Building the Kantorovich potential of four electrons on 8 sites of a square lattice

A finite lattice model has four electrons, at most one per site. The sites are A (1,0), B (0,1), C (1,1), D (2,1), E (0,2), F (1,2), G (0,3), H (1,3):

    A
  B C D
  E F
  G H

The Coulomb pair energy 36/r is rounded to w = 36, 25, 18, 16, 13, 12, 11 at squared distances r² = 1, 2, 4, 5, 8, 9, 10. The mean occupations are ρ = A 0.2, B 0.8, C 0.8, D 0.6, E 0.4, F 0.2, G 0.4, H 0.6. A plan is a mixture of configurations (lists of occupied sites) with these means, and V is the least mean repulsion of any plan. No quantum state with these occupations has less.

The pair energies are
   B  C  D  E  F  G  H
A 25 36 25 16 18 11 12
B    36 18 36 25 18 16
C       36 25 36 16 18
D          16 25 13 16
E             36 36 25
F                25 36
G                   36

Given any potential u on the sites, call a configuration's repulsion minus its sum of u its net energy. If c is the lowest of the 70 net energies, averaging gives V ≥ c + Σ u_i ρ_i. Start from u = 0. The lowest configurations are ABDG, ADEH, so V ≥ c = 25 + 25 + 11 + 18 + 18 + 13 = 110.

If every lowest configuration has at most k electrons in a set S, but ρ(S) > k, raising u on S by δ gains δ(ρ(S) − k), until a fuller configuration ties. Each step scans many sets for an S with a large gain. It lists the configurations that are lowest, then one that ties with them soonest and its present net energy. A site written twice counts double, and is raised by 2δ.
1. S = BCE has ρ = 2 but gets 1 from ABDG, ADEH. BDEH has 2 there, at 127, so δ = 17. Now u = (0, 17, 17, 0, 17, 0, 0, 0), c = 93, V ≥ 127.
2. S = BCF has ρ = 1.8 but gets at most 1 from ABDG, ADEH, BDEH. BCDG has 2 there, at 137 − 17 − 17 = 103, so δ = 10. Now u = (0, 27, 27, 0, 17, 10, 0, 0), c = 83, V ≥ 135.
3. S = ACFH has ρ = 1.8 but gets 1 from ABDG, BCDG, BDEH. ABDH has 2 there, at 112 − 27 = 85, so δ = 2. Now u = (2, 27, 29, 0, 17, 12, 0, 2), c = 81, V ≥ 136.6.
4. S = CDFH has ρ = 2.2 but gets at most 2 from ABDG, ABDH, ABFG, BCDG, BCEH, BDEH. BCDH has 3 there, at 140 − 27 − 29 − 2 = 82, so δ = 1. Now u = (2, 27, 30, 1, 17, 13, 0, 3), c = 79, V ≥ 136.8.
5. S = F has ρ = 0.2 but gets none from ABDH, BCDG, BCDH, BCEH, BDEH. ABFG has 1 there, at 122 − 2 − 27 − 13 = 80, so δ = 1. Now u = (2, 27, 30, 1, 17, 14, 0, 3), c = 79, V ≥ 137.
6. S = ACDEF has ρ = 2.2 but gets 2 from ABDH, ABFG, BCDG, BCDH, BCEH, BDEH. ACEH has 3 there, at 132 − 2 − 30 − 17 − 3 = 80, so δ = 1. Now u = (3, 27, 31, 2, 18, 15, 0, 3), c = 77, V ≥ 137.2.
7. S = CDEFF has ρ = 2.2 but gets at most 2 from ABDH, ABFG, ACEH, BCDG, BCDH, BCEH, BDEH. BDFG has 3 there, at 124 − 27 − 2 − 15 = 80, so δ = 3. Now u = (3, 27, 34, 5, 21, 21, 0, 3), c = 71, V ≥ 137.8.

The lowest configurations can now be mixed into ρ, and such a plan attains the bound:
probability | configuration | repulsion | sum of u
0.2 | ACEH | 36 + 16 + 12 + 25 + 18 + 25 = 132 | 61
0.2 | BCDG | 36 + 18 + 18 + 36 + 16 + 13 = 137 | 66
0.2 | BCDH | 36 + 18 + 16 + 36 + 18 + 16 = 140 | 69
0.2 | BCEH | 36 + 36 + 16 + 25 + 18 + 25 = 156 | 85
0.2 | BDFG | 18 + 25 + 18 + 25 + 13 + 25 = 124 | 53
Hence V = 0.2·132 + 0.2·137 + 0.2·140 + 0.2·156 + 0.2·124 = 137.8, which is 30.04 below the mean field, Σ_{i<j} w_ij ρ_i ρ_j = 167.84. Relative to that 30.04, the gap was 93% initially, 9.3% after step 2, 3.3% after step 4 and 2.0% after step 6.